A donor in a flat parabolic wire and a perpendicular magnetic field

The confinement has ω_x = 1, and B = 2 lies along z. In effective atomic units and without spin, H = ½(p + A)² + ½x² − 1/r, with A = (0, 2x). Enclose E, the second level with odd parity under (x, y) → (−x, −y), in the 2D continuum.

Bounds, including intermediate ones, are rounded outwards (lower ones down, upper ones up). Gaps and percentages come from the printed numbers.

Expanded, H = H₀ − 1/r with H₀ = ½p² + 2.5x² + 2x p_y. Its normal modes have Ω⁴ − 5Ω² = 0, or Ω = 0 and 2.236. So its spectrum in the sector starts at E₀ ≈ 1.118.

Giving 0.095p² to the attraction puts its level n = 3/2 at −(2/9)/0.19. Then H₀ − 0.095p² has Ω⁴ − 4.05Ω² = 0, or Ω = 0 and 2.0125, so it's at least 1.0062. Together, E ≥ −0.1634.

To prove E ≥ ε, show that H − ε has at most one negative eigenvalue. For a share t of the kinetic energy, write H − ε = [t(p² + λ²)/2 − 1/r] + W. The bracket is diagonal in the Sturmians, which are Coulomb functions with the common exponent λ and ⟨1/r⟩ = 1. Its entries are tλn − 1, with n = radial nodes + |m| + ½, so only the first few are negative. If W ≥ 0, then W ≥ WP(PWP)⁻¹PW for any projector P (Aronszajn), and with P on a few Sturmians that leaves a finite matrix. For one function φ, with w = ⟨s, Wφ⟩ on each Sturmian s, the determinant changes sign, so that one negative eigenvalue is lifted, if ⟨φ, Wφ⟩ + Σw²/(tλn − 1) < 0. Sturmians left out of a table have w = 0.

Take t = 0.17, λ = 2.5 and ε = 0.48. Then H₀ − 0.085p² has Ω⁴ − 4.15Ω² = 0, or Ω = 0 and 2.037, so it's at least 1.0185. That is at least ε + tλ²/2 = 1.01125, so W ≥ 0. For the single Sturmian φ with n, m = 3/2, 1,
  Wφ = [3.1125/r − 3.605 + 2.5x² + 2x p_y]φ.
The table has each operator's element between s and φ at λ = 1. By scaling, w is their sum with the weights −3.605/2.5 = −1.442, 2.5/2.5³ = 0.16 and 2/2.5 = 0.8, plus 3.1125 for s = φ.
s (n, m) | overlap | x² | x p_y | w | tλn − 1 | w²/(tλn − 1)
3/2, 1 | 3/2 | 15/4 | 3/4 | 2.150 | −0.3625 | −12.75
3/2, −1 | 0 | 15/8 | 0 | 0.3000 | −0.3625 | −0.2483
5/2, 1 | −√3/2 | −15√3/4 | −√3/4 | −0.1368 | 0.0625 | 0.2994
5/2, −1 | 0 | −15√3/8 | √3/4 | −0.1732 | 0.0625 | 0.4800
7/2, 1 | 0 | 15√6/8 | 0 | 0.7348 | 0.4875 | 1.108
7/2, −1 | 0 | 15√6/16 | −√6/8 | 0.1225 | 0.4875 | 0.03078
7/2, 3 | 0 | 21√10/16 | 3√10/8 | 1.613 | 0.4875 | 5.337
9/2, 1 | 0 | −3√10/8 | 0 | −0.1897 | 0.9125 | 0.03944
9/2, −1 | 0 | −3√10/16 | 0 | −0.09487 | 0.9125 | 0.0099
9/2, 3 | 0 | −3√70/16 | 0 | −0.2510 | 0.9125 | 0.06904
The last column and ⟨φ, Wφ⟩ = 2.150 add up to −3.5 < 0. That lifts one of the two negative eigenvalues, so E ≥ 0.48.

Now P takes all Sturmians with n ≤ N. The upper bound is Rayleigh–Ritz's in the same shells, with its own λ, and both are checked in interval arithmetic.
N | functions | λ | t | lower | upper | gap/binding | seconds, given λ
3/2 | 2 | 2.4 | 0.18 | 0.49 | 3.5 | 9.9 | 0.01
5/2 | 4 | 1.9 | 0.19 | 0.66 | 3.3 | 8.7 | 0.02
7/2 | 8 | 1.9 | 0.172 | 0.70 | 1.65 | 3.1 | 0.02
11/2 | 18 | 1.5 | 0.196 | 0.781 | 1.11 | 1.1 | 0.02
15/2 | 32 | 1.5 | 0.19 | 0.792 | 0.93 | 0.45 | 0.02
21/2 | 60 | 1.5 | 0.185 | 0.799 | 0.856 | 0.19 | 0.03
29/2 | 112 | 1.5 | 0.183 | 0.8046 | 0.8222 | 0.058 | 0.07
41/2 | 220 | 1.5 | 0.1803 | 0.8091 | 0.81442 | 0.017 | 0.2
57/2 | 420 | 1.5 | 0.179 | 0.8116 | 0.81375 | 0.0071 | 0.8
73/2 | 684 | 5 | 0.023 | 0.813700 | 0.813726 | 8.5e-5 | 1
With E₀ ≈ 1.11803399, the binding energy obeys 0.304307 ≤ E₀ − E ≤ 0.304334, and relative gaps use its lower end. The earlier lower bounds fall short of the best upper one by 321% (shared kinetic energy) and 110% (one-function projection). For a host like CdTe (mass 0.1, permittivity 10) the energy unit is 27.2 meV, so this level lies about 8.28 meV below E₀ at 47.0 T.

Keeping only the lowest angular momenta, at N = 41/2 and the same λ, with t searched afresh:
max abs(m) | its weight in ψ at N = 73/2 (uncertified) | lower | upper
1 | 0.4992 | −0.3 | 2.9
3 | 0.3948 | 0.782 | 1.10
5 | 0.0662 | 0.797 | 0.96
7 | 0.0249 | 0.8040 | 0.887
9 | 0.0092 | 0.8074 | 0.850

The best Ritz function's moments (uncertified) are ⟨1/r⟩ ≈ 0.455, ⟨x²⟩ ≈ 0.420, ⟨y²⟩ ≈ 7.19 and ⟨L_z⟩ ≈ −0.219.

Other levels, bounded the same way:
sector | level | lower | upper | level − E ≥ | ≤
even m | 1 | −1.76661 | −1.76660 | −2.58034 | −2.58030
odd m | 1 | 0.32098 | 0.32099 | −0.49275 | −0.49271

Varying B:
B | E₀ | binding at least | at most
0.7 | 0.6103 | 0.1424 | 0.1463
1.4 | 0.8602 | 0.2235 | 0.2251
2 | 1.118 | 0.30430 | 0.30434
2.8 | 1.487 | 0.41260 | 0.41343